Band bottom of a rectangular array of antidots with plane group pg

A particle in the infinite continuum has H = −∇²/(4π²) + V. The cell is spanned by perpendicular vectors of lengths 1 and 1.25. With centres in fractional coordinates, V = 12 in discs of radius 0.07 centred at (1/4, 0.6) and (3/4, 0.1); V = 6 in discs of radius 0.15 centred at (0.3, 0.2) and (0.7, 0.7); and V = 0 elsewhere. Bound its least energy E₀.

Bounds are rounded outwards (lower ones down, upper ones up), and each term in a sum's upper bound is rounded up. Percentage widths come from the printed numbers.

The discs fill f = 2×π×0.07²/1.25 ≈ 0.0246301 and 2×π×0.15²/1.25 ≈ 0.1130973 of the cell. So ⟨V⟩ ≈ 0.97415, its variance is σ² ≈ 6.6693, and 0 ≤ E₀ ≤ 0.975. Wave vectors are listed in the reciprocal basis, so exp(2πi G·r) is periodic for integers G = (h, j), and |G|² = h² + 0.64j². The ground state is periodic, and every wave but the constant has kinetic energy t = |G|² ≥ 0.64. Temple's bound fails, since 0.64 doesn't exceed ⟨V⟩. Capping all those t at 0.64 lowers H to 0.64 + V minus 0.64 times the projector on the constant. So E is a lower bound if 0.64 + V − E is positive, with harmonic mean at least 0.64. At E = 0.081 that mean is 1/(0.0246301/12.559 + 0.1130973/6.559 + 0.8622726/0.559) ≈ 0.6403.

The Fourier coefficients are V(G) = Σ V f F S, where F = 2J₁(x)/x at x = 2π|G| × radius, and S is the mean of exp(−2πi G·r) over the centres. Let w sum |V(G)|² over a set of equivalent G, so that by Parseval the w total σ². Among the first shells, it vanishes for (0, 1) and (0, 3). Off the constant, H ≥ t, so by the Schur complement any E below 0.64 with Σ w/(t − E) ≤ ⟨V⟩ − E is a lower bound. Try E = −0.426, with F and w calculated from unrounded values:

G | count | t | x | F | S | w | w/(t + 0.426) ≤
(1, 0) | 2 | 1 | 0.44, 0.94 | 0.976, 0.893 | 0, −0.309 | 0.0701 | 0.0492
(1, 1) | 4 | 1.64 | 0.56, 1.21 | 0.961, 0.829 | 0.588 + 0.809i, −0.905 − 0.294i | 0.4836 | 0.2341
(0, 2) | 2 | 2.56 | 0.70, 1.51 | 0.939, 0.741 | 0.309 − 0.951i, −0.809 − 0.588i | 0.8331 | 0.2791
(1, 2) | 4 | 3.56 | 0.83, 1.78 | 0.916, 0.654 | 0, 0.25 + 0.182i | 0.0751 | 0.0189
(2, 0) | 2 | 4 | 0.88, 1.88 | 0.906, 0.617 | −1, −0.809 | 0.7359 | 0.1663
(2, 1) | 4 | 4.64 | 0.95, 2.03 | 0.892, 0.566 | 0, 0.559 + 0.182i | 0.204 | 0.0403

The remaining 4.2675, or 64% of σ², has t ≥ 6.56 and adds at most 0.6109. The total, 1.3988, is under ⟨V⟩ − E ≥ 1.4001, so E₀ ≥ −0.426, which is worse than 0.081, and even than min V.

Now keep all waves below t = Λ, and write [g] for a function's matrix in them. Schur's bound subtracts ([V²] − [V]²)/(Λ − E) from [V]. Capping the kinetic energy at Λ replaces [V] by [1/(Λ + V − E)]⁻¹ − Λ + E, since a positive g is at least [1/g]⁻¹. Either way, E is a lower bound if t plus that matrix has no eigenvalue below E.

waves | Λ | Ritz (upper) | Schur | capped | width/(⟨V⟩ − E₀) | time
1 | 0.640 | 0.98 | −1.79 | 0.08 | 158% | 5 ms
9 | 2.56 | 0.70 | −1.35 | 0.24 | 81% | 6 ms
23 | 6.56 | 0.48 | −0.11 | 0.34 | 25% | 9 ms
71 | 18.6 | 0.417 | 0.379 | 0.388 | 5.1% | 23 ms
199 | 51.6 | 0.4068 | 0.4002 | 0.4009 | 1.0% | 0.1 s
603 | 153 | 0.4057 | 0.4042 | 0.4042 | 0.26% | 2.1 s

So 0.4042 ≤ E₀ ≤ 0.4057. From 71 waves on, the width falls about as Λ^−1.4. The Ritz state has kinetic energy 0.24, and 0.53% and 1.7% of its weight in the two sets of discs, which fill 2.5% and 11%.

Second-order perturbation theory has Σw/t ≈ 0.0701 + 0.2949 + 0.3254 + 0.0211 + 0.1840 + 0.0440, plus at most 0.6506. Its energy, in [−0.616, 0.035], is provably too low.

At other strengths:

V scaled by | ⟨V⟩ | capped, one wave | E₀ from 199 waves
−1 | −0.974 | −11.377 | [−3.122, −3.070]
0.25 | 0.244 | 0.065 | [0.1818, 0.1827]
1 | 0.974 | 0.081 | [0.4009, 0.4068]
4 | 3.897 | 0.086 | [0.572, 0.598]